Lowest level of a quantum-well structure with 250 meV barriers

In this cross-section the outer rectangles reach to infinity. The inner columns are 4, 8 and 6 nm wide, and the inner rows, from the top, 8, 6 and 8 nm high.

  1    2   [3]   4    5
 [6]  [7]  [8]  [9]  10
 11  [12]  13  [14]  15
 16  [17] [18] [19] [20]
 21   22  [23]  24   25

Brackets mark the well material, with V = 0 and effective mass m = 0.067. Elsewhere V = 250 meV and m = 0.092. Bound the lowest level E of −∇·c∇ + V in the plane, where c = (38.1/m) meV·nm², and its binding energy below the continuum of the quantum wells. Where is the coarse lower bound's slack?

Bounds, including those on the binding energy, are rounded outwards (lower ones down, upper ones up). Gaps and binding energies come from the printed bounds.

In meV and nm, c = 568.7 in the well and 414.1 outside. Motion along any one column or row costs at least that line's one-dimensional lowest level ε.

line | well widths | ε ≥
column 1, 6, 11, 16, 21 | 8 nm | 41.9
column 2, 7, 12, 17, 22 | 22 nm | 8.6
column 3, 8, 13, 18, 23 | unbounded and unbounded | 0
column 4, 9, 14, 19, 24 | 22 nm | 8.6
column 5, 10, 15, 20, 25 | 8 nm | 41.9
row 1, 2, 3, 4, 5 | 8 nm | 41.9
row 6, 7, 8, 9, 10 | unbounded | 0
row 11, 12, 13, 14, 15 | 4 nm and 6 nm | 61
row 16, 17, 18, 19, 20 | unbounded | 0
row 21, 22, 23, 24, 25 | 8 nm | 41.9

The outermost lines put the continuum's edge between 41.949 and 41.950. With ε as the potential along the other axis, and the smaller c throughout, the adiabatic bound is E ≥ 9.8 by columns and 18.4 by rows. Hard walls around an 8 nm strip give E ≤ 568.7×π²/64 ≤ 87.8, too high to show binding.

Hersch's method gives each shared border its own number p, and adds p∫ψ² over that border to the energy on one side and −p∫ψ² on the other, which changes nothing in total. Each rectangle then separates into intervals with these Robin coefficients at their ends (c∂ψ/∂n + pψ = 0), and E is at least the lowest rectangle's level. The table gives each interval's two coefficients and its ground state, with rounded constants and coordinates measured within the rectangle, and adds up the exact levels, each rounded down.

rectangle | x ends: ground state | y ends: ground state | level ≥
1 | (open, −25): exp(0.0604x) | (−300, open): exp(−0.724y) | 250 − 1.6 − 217.4 = 31.0
2 | (25, −245): cosh(0.600x + 0.10) | (−170, open): exp(−0.410y) | 250 − 149.0 − 69.8 = 31.2
3 | (245, 250): sin(0.259(8−x) + 0.53) | (−65, open): exp(−0.114y) | 38.0 − 7.5 = 30.5
4 | (−250, 80): cosh(0.604(6−x) + 0.33) | (−165, open): exp(−0.398y) | 250 − 151.2 − 65.8 = 33.0
5 | (−80, open): exp(−0.193x) | (−290, open): exp(−0.700y) | 250 − 15.5 − 203.1 = 31.4
6 | (open, −65): exp(0.114x) | (220, 300): sin(0.261(8−y) + 0.46) | −7.5 + 38.7 = 31.2
7 | (65, −30): cos(0.0930x − 0.89) | (125, 170): cos(0.217y − 0.79) | 4.9 + 26.7 = 31.6
8 | (30, 30): cos(0.111x − 0.44) | (225, 65): sin(0.202y + 0.47) | 7.0 + 23.1 = 30.1
9 | (−30, 315): sin(0.162(6−x) + 0.28) | (25, 165): sin(0.165(8−y) + 0.52) | 14.9 + 15.3 = 30.2
10 | (−315, open): exp(−0.761x) | (75, 290): sin(0.237(8−y) + 0.33) | 250 − 239.6 + 23.2 = 33.6
11 | (open, −200): exp(0.483x) | (−125, −220): cosh(0.537y − 0.64) | 250 − 96.6 − 119.6 = 33.8
12 | (200, 165): cos(0.362x − 0.77) | (−85, −125): cosh(0.278y − 0.60) | 74.4 − 44.1 = 30.3
13 | (−165, −175): cosh(0.439x − 1.5) | (−225, −225): cosh(0.578y − 1.7) | 250 − 79.7 − 138.5 = 31.8
14 | (175, 220): cos(0.290x − 0.81) | (−65, −25): cosh(0.174(6−y) − 0.26) | 47.9 − 17.3 = 30.6
15 | (−220, open): exp(−0.531x) | (−200, −75): cosh(0.489(6−y) − 0.39) | 250 − 116.9 − 99.0 = 34.1
16 | (open, −315): exp(0.761x) | (225, 125): sin(0.252y + 0.43) | 250 − 239.6 + 26.2 = 36.6
17 | (315, −75): sin(0.144x + 0.25) | (115, 85): cos(0.187y − 0.82) | 11.7 + 19.9 = 31.6
18 | (75, 5): cos(0.116x − 0.85) | (65, 225): sin(0.202(8−y) + 0.47) | 7.6 + 23.1 = 30.7
19 | (−5, 65): cos(0.117x + 0.075) | (205, 65): sin(0.199y + 0.50) | 7.7 + 22.4 = 30.1
20 | (−65, open): exp(−0.114x) | (300, 200): sin(0.257y + 0.45) | −7.5 + 37.5 = 30.0
21 | (open, −200): exp(0.483x) | (open, −225): exp(0.543y) | 250 − 96.6 − 122.3 = 31.1
22 | (200, −275): cosh(0.665x + 0.92) | (open, −115): exp(0.278y) | 250 − 183.2 − 32.0 = 34.8
23 | (275, 220): sin(0.258x + 0.49) | (open, −65): exp(0.114y) | 37.8 − 7.5 = 30.3
24 | (−220, 5): cosh(0.533(6−x) + 0.023) | (open, −205): exp(0.495y) | 250 − 117.7 − 101.5 = 30.8
25 | (−5, open): exp(−0.0121x) | (open, −300): exp(0.724y) | 250 − 0.1 − 217.4 = 32.5

Hence E ≥ 30.0, set by rectangle 20. Subdividing tightens this. Each row below uses the optimal p on its grid for the lower bound, and Rayleigh–Ritz with piecewise biquadratic functions for the upper one. Those end in exponential tails.

parts per inner side | per open side | numbers p | lower | upper | gap/binding | time
1 | 1 | 40 | 30.62 | 36.85 | 69% | 9 ms
2 | 2 | 180 | 32.04 | 33.27 | 14% | 30 ms
4 | 4 | 760 | 32.66 | 32.93 | 3.0% | 80 ms
8 | 8 | 3120 | 32.845 | 32.915 | 0.77% | 0.4 s
16 | 17 | 13284 | 32.896 | 32.914 | 0.20% | 2.8 s

It binds by 9.035 to 9.054 meV (the table divides by the first), where the adiabatic bound allows 23.6 and the certificate 12.0.

With undivided rectangles, the best p makes all 25 levels equal, and their Lagrange multipliers act as probabilities. On the best trial state the 25 inequalities have a total slack of 32.914 − 30.62 ≈ 2.3. The shares, uncertified, are:

rectangle | multiplier | trial probability | slack
8 | 16.5% | 18.5% | 8.6%
18 | 17.2% | 18.0% | 9.3%
19 | 13.3% | 12.8% | 7.8%
3 | 8.8% | 8.9% | 3.0%
23 | 9.6% | 8.5% | 3.3%
9 | 6.1% | 6.0% | 8.2%
7 | 5.1% | 5.7% | 3.2%
20 | 6.5% | 5.4% | 1.9%
14 | 6.3% | 4.8% | 3.6%
6 | 3.5% | 3.8% | 0.6%
17 | 2.3% | 2.3% | 2.4%
13 | 1.1% | 1.4% | 10.8%
12 | 1.2% | 1.1% | 1.6%
24 | 0.5% | 0.6% | 11.1%
2 | 0.4% | 0.5% | 6.0%
4 | 0.3% | 0.4% | 5.8%
15 | 0.4% | 0.4% | 6.4%
22 | 0.3% | 0.3% | 2.4%
11 | 0.2% | 0.2% | 3.1%
the other six together | 0.4% | 0.4% | 0.9%